Kambe's coupling scheme for a Heisenberg magnet on a graph of six sites and nine bonds

Site i has spin sᵢ and spin vector Sᵢ (ħ = 1). Find the lowest eigenvalue E₀, and the fields h at which the magnetization jumps when −hΣᵢ Sᵢᶻ is added, for
  (a) H = 3S₁·S₂ + 3S₁·S₃ + 3S₁·S₄ + 3S₁·S₅ + 3S₁·S₆ − S₂·S₃ + 5S₂·S₄ + 5S₃·S₄ + S₅·S₆, with all spins 1/2
  (b) H = 2S₁·S₂ + 2S₁·S₃ + 2S₁·S₄ + 2S₁·S₅ + 2S₁·S₆ − S₂·S₃ + 4S₂·S₄ + 4S₃·S₄ + 3S₅·S₆, with all spins 1/2
  (c) H = S₁·S₂ + S₁·S₃ + S₁·S₄ + S₁·S₅ + S₁·S₆ − S₂·S₃ + S₂·S₄ + S₃·S₄ + 2S₅·S₆, with all spins 1/2
  (d) H = S₁·S₂ + S₁·S₃ + S₁·S₄ + S₁·S₅ + S₁·S₆ − S₂·S₃ + 6S₂·S₄ + 6S₃·S₄ + 2S₅·S₆, with all spins 1/2

(a) Let A = S₂ + S₃, B = A + S₄, C = S₅ + S₆, D = B + C, S = S₁ + D. Then
  H = −S₂·S₃ + 5A·S₄ + S₅·S₆ + 3S₁·D = −3A² + (5/2)B² + (1/2)C² − (3/2)D² + (3/2)S² − 3.
These squares commute, a group of spin p has the square p(p + 1), and only the triangle rule ties their spins. For each spin of each group, keep the least sum of the terms within it, with the spins of its two parts that reach it:
  For A, spin 0 gives 0; 1 gives −6
  For B, spin 1/2 from (1, 1/2) gives −6 + 15/8 = −33/8; 3/2 from (1, 1/2) gives −6 + 75/8 = 27/8
  For C, spin 0 gives 0; 1 gives 1
  For D, spin 1/2 from (1/2, 0) gives −33/8 − 9/8 = −21/4; 3/2 from (1/2, 1) gives −33/8 + 1 − 45/8 = −35/4; 5/2 from (3/2, 1) gives 27/8 + 1 − 105/8 = −35/4
  For S, spin 0 from (1/2, 1/2) gives −21/4; 1 from (1/2, 3/2) gives −35/4 + 3 = −23/4; 2 from (1/2, 3/2) gives −35/4 + 9 = 1/4; 3 from (1/2, 5/2) gives −35/4 + 18 = 37/4

So E₀ = −23/4 − 3 = −35/4, at total spin 1. Minimizing each square separately would give −81/4, 131% too low. The slopes of the lower convex hull of the last line are the fields: the magnetization jumps to 2 at h = 6 and to 3 at h = 9.

(b) With the same groups,
  H = −S₂·S₃ + 4A·S₄ + 3S₅·S₆ + 2S₁·D = −(5/2)A² + 2B² + (3/2)C² − D² + S² − 15/4.
The least partial sums are
  For A, spin 0 gives 0; 1 gives −5
  For B, spin 1/2 from (1, 1/2) gives −5 + 3/2 = −7/2; 3/2 from (1, 1/2) gives −5 + 15/2 = 5/2
  For C, spin 0 gives 0; 1 gives 3
  For D, spin 1/2 from (1/2, 0) gives −7/2 − 3/4 = −17/4; 3/2 from (1/2, 1) gives −7/2 + 3 − 15/4 = −17/4; 5/2 from (3/2, 1) gives 5/2 + 3 − 35/4 = −13/4
  For S, spin 0 from (1/2, 1/2) gives −17/4; 1 from (1/2, 1/2) gives −17/4 + 2 = −9/4; 2 from (1/2, 3/2) gives −17/4 + 6 = 7/4; 3 from (1/2, 5/2) gives −13/4 + 12 = 35/4

So E₀ = −17/4 − 15/4 = −8, at total spin 0. Minimizing each square separately would give −16, 100% too low. The magnetization jumps to 1 at h = 2, to 2 at h = 4 and to 3 at h = 7.

(c) With the same groups,
  H = −S₂·S₃ + A·S₄ + 2S₅·S₆ + S₁·D = −A² + (1/2)B² + C² − (1/2)D² + (1/2)S² − 3/2.
The least partial sums are
  For A, spin 0 gives 0; 1 gives −2
  For B, spin 1/2 from (1, 1/2) gives −2 + 3/8 = −13/8; 3/2 from (1, 1/2) gives −2 + 15/8 = −1/8
  For C, spin 0 gives 0; 1 gives 2
  For D, spin 1/2 from (1/2, 0) gives −13/8 − 3/8 = −2; 3/2 from (3/2, 0) gives −1/8 − 15/8 = −2; 5/2 from (3/2, 1) gives −1/8 + 2 − 35/8 = −5/2
  For S, spin 0 from (1/2, 1/2) gives −2; 1 from (1/2, 1/2) gives −2 + 1 = −1; 2 from (1/2, 5/2) gives −5/2 + 3 = 1/2; 3 from (1/2, 5/2) gives −5/2 + 6 = 7/2

So E₀ = −2 − 3/2 = −7/2, at total spin 0. Minimizing each square separately would give −15/2, 114% too low. The magnetization jumps to 1 at h = 1, to 2 at h = 3/2 and to 3 at h = 3.

(d) With the same groups,
  H = −S₂·S₃ + 6A·S₄ + 2S₅·S₆ + S₁·D = −(7/2)A² + 3B² + C² − (1/2)D² + (1/2)S² − 27/8.
The least partial sums are
  For A, spin 0 gives 0; 1 gives −7
  For B, spin 1/2 from (1, 1/2) gives −7 + 9/4 = −19/4; 3/2 from (1, 1/2) gives −7 + 45/4 = 17/4
  For C, spin 0 gives 0; 1 gives 2
  For D, spin 1/2 from (1/2, 0) gives −19/4 − 3/8 = −41/8; 3/2 from (1/2, 1) gives −19/4 + 2 − 15/8 = −37/8; 5/2 from (3/2, 1) gives 17/4 + 2 − 35/8 = 15/8
  For S, spin 0 from (1/2, 1/2) gives −41/8; 1 from (1/2, 1/2) gives −41/8 + 1 = −33/8; 2 from (1/2, 3/2) gives −37/8 + 3 = −13/8; 3 from (1/2, 5/2) gives 15/8 + 6 = 63/8

So E₀ = −41/8 − 27/8 = −17/2, at total spin 0. Minimizing each square separately would give −25/2, 47% too low. The magnetization jumps to 1 at h = 1, to 2 at h = 5/2 and to 3 at h = 19/2.